Consistent marginals for the spin-½ XXZ chain with a field along z and off-diagonal exchange

Each site n ∈ ℤ has a spin Sₙ of length ½ (ħ = 1), and

H = Σₙ [SˣₙSˣₙ₊₁ + SʸₙSʸₙ₊₁ + 3 SᶻₙSᶻₙ₊₁ − 1.5 Sᶻₙ + 0.5 (SᶻₙSˣₙ₊₁ + SˣₙSᶻₙ₊₁)].

Bound the ground-state energy per site, e, by requiring a cluster's density matrix to look translation invariant.

Gaps and percentages come from the printed, rounded numbers, unless stated otherwise.

On S₁S₂S₃, sharing each term equally among its copies gives

K = (1/2) (Sˣ₁Sˣ₂ + Sʸ₁Sʸ₂ + Sˣ₂Sˣ₃ + Sʸ₂Sʸ₃) + (3/2) (Sᶻ₁Sᶻ₂ + Sᶻ₂Sᶻ₃) − (1/2) (Sᶻ₁ + Sᶻ₂ + Sᶻ₃) + (1/4) (Sᶻ₁Sˣ₂ + Sˣ₁Sᶻ₂ + Sᶻ₂Sˣ₃ + Sˣ₂Sᶻ₃),

whose translates add up to H. The lowest of the 8 levels of K is −1.1516. So e ≥ −1.152 (bounds are verified and rounded outwards). Averaged over translations, the true state has the same reduced density matrix (marginal) on S₁S₂ and S₂S₃, and minimizing ⟨K⟩ under that condition raises the bound to −0.937. To see what matters, each row below requires one more operator to have the same mean on all its copies in the cluster. Each was picked for its gain and simplicity, from up to 13 tried at that step.

operator | copies' means in the previous optimal density matrix | e ≥ | part of the full gain so far
Sᶻₙ | 0.43, −0.37, 0.43 | −0.957 | 91%
Sˣₙ | −0.23, 0.04, −0.23 | −0.937 | 100%

The multipliers of these conditions add terms that cancel between translates. Rounded, they give the certificate

K′ = 0.5 (Sˣ₁Sˣ₂ + Sʸ₁Sʸ₂) + 0.5 (Sˣ₂Sˣ₃ + Sʸ₂Sʸ₃) + 1.5 Sᶻ₁Sᶻ₂ + 1.5 Sᶻ₂Sᶻ₃ − 0.34 Sᶻ₁ − 0.82 Sᶻ₂ − 0.34 Sᶻ₃ + 0.25 (Sᶻ₁Sˣ₂ + Sˣ₁Sᶻ₂) + 0.25 (Sᶻ₂Sˣ₃ + Sˣ₂Sᶻ₃) − 0.04 Sˣ₁ + 0.08 Sˣ₂ − 0.04 Sˣ₃.

The lowest of the 8 levels of K′ is −0.9454. So e ≥ −0.946. The last row's −0.937 uses the multipliers before rounding, in a separate certificate.

On S₁…S₄, equal shares give −0.9449, and equal marginals on S₁S₂S₃ and S₂S₃S₄ give −0.9038.

operator | copies' means in the previous optimal density matrix | e ≥ | part of the full gain so far | lost if only this row is dropped (from unrounded values)
SˣₙSˣₙ₊₁ + SʸₙSʸₙ₊₁ | −0.37, −0.11, −0.37 | −0.9136 | 76% | 46%
SᶻₙSᶻₙ₊₁ | −0.174, −0.200, −0.174 | −0.9051 | 97% | 21%
SᶻₙSˣₙ₊₁ | −0.039, −0.031, −0.021 | −0.9045 | 98% | 2%

Rounded, the multipliers of these conditions give

K″ = 0.08 (Sˣ₁Sˣ₂ + Sʸ₁Sʸ₂) + 0.84 (Sˣ₂Sˣ₃ + Sʸ₂Sʸ₃) + 0.08 (Sˣ₃Sˣ₄ + Sʸ₃Sʸ₄) + 1.34 Sᶻ₁Sᶻ₂ + 0.16 Sᶻ₂Sᶻ₃ + 1.5 Sᶻ₃Sᶻ₄ − 0.38 Sᶻ₁ − 0.37 Sᶻ₂ − 0.37 Sᶻ₃ − 0.38 Sᶻ₄ + 0.16 (Sᶻ₁Sˣ₂ + Sˣ₁Sᶻ₂) + 0.18 (Sᶻ₂Sˣ₃ + Sˣ₂Sᶻ₃) + 0.16 (Sᶻ₃Sˣ₄ + Sˣ₃Sᶻ₄) − 0.08 Sᶻ₁Sˣ₂ + 0.02 Sᶻ₂Sˣ₃ + 0.06 Sᶻ₃Sˣ₄.

The lowest of the 16 levels of K″ is −0.90533. So e ≥ −0.9054. The last row's −0.9045 uses the multipliers before rounding, and the full −0.9038 uses all the conditions, in separate certificates.

Matrix-product states of bond dimension χ give e ≤ −0.8565 (χ = 2), −0.8590 (χ = 4) and −0.85929 (χ = 8 to 32). The best product state found has −0.78920, so the correlation energy is about 0.07009. The table's three lower bounds impose no condition, equal means for the terms of H, and equal marginals. The gap from the third to −0.85929 is given relative to the correlation energy.

cluster | states | no condition | terms of H | marginals | gap | time
S₁S₂ | 4 | −1.25 | −1.25 | −1.25 | 557% | 0.4 s
S₁S₂S₃ | 8 | −1.152 | −0.957 | −0.937 | 111% | 0.02 s
S₁…S₄ | 16 | −0.9449 | −0.905 | −0.9038 | 64% | 0.02 s
S₁…S₅ | 32 | −1.032 | −0.891 | −0.878 | 27% | 0.04 s
S₁…S₆ | 64 | −0.916 | −0.877 | −0.8689 | 14% | 0.2 s
S₁…S₇ | 128 | −0.981 | −0.875 | −0.8658 | 9.3% | 3 s

Hence −0.8658 ≤ e ≤ −0.85929. The lower bound comes from the marginals on S₁…S₇, by a separate certificate that is not printed. On S₁…S₇, operators outside H close 59% of the gap left at −0.875.

uncertified mean | optimum on 3 spins | on 7 | trial state
SˣₙSˣₙ₊₁ + SʸₙSʸₙ₊₁ | −0.262 | −0.185 | −0.168
SᶻₙSᶻₙ₊₁ | −0.187 | −0.198 | −0.202
Sᶻₙ | 0.053 | 0.028 | 0.025
SᶻₙSˣₙ₊₁ + SˣₙSᶻₙ₊₁ | −0.066 | −0.091 | −0.092
Sˣₙ | −0.053 | −0.056 | −0.048

The optimum has entropy 0.83 bits on S₁S₂S₃ but 1.15 on S₁S₂, a drop that no translation-invariant state can have. On S₁…S₇ the drop is 0.42 bits.

With coefficient g on O = SᶻₙSˣₙ₊₁ + SˣₙSᶻₙ₊₁, equal marginals within S₁…S₆ and freshly optimized trial states with χ ≤ 16 give:

g | e ≥ | e ≤ | product state | gap | ⟨O⟩ at the optimum | in the trial state
0.25 | −0.855 | −0.841 | −0.761 | 18% | −0.039 | −0.044
0.5 | −0.8689 | −0.85929 | −0.78920 | 14% | −0.078 | −0.092
0.75 | −0.8928 | −0.8863 | −0.8300 | 12% | −0.112 | −0.124
1 | −0.9246 | −0.9205 | −0.8782 | 9.7% | −0.142 | −0.149
1.5 | −1.0075 | −1.0055 | −0.9861 | 10% | −0.187 | −0.188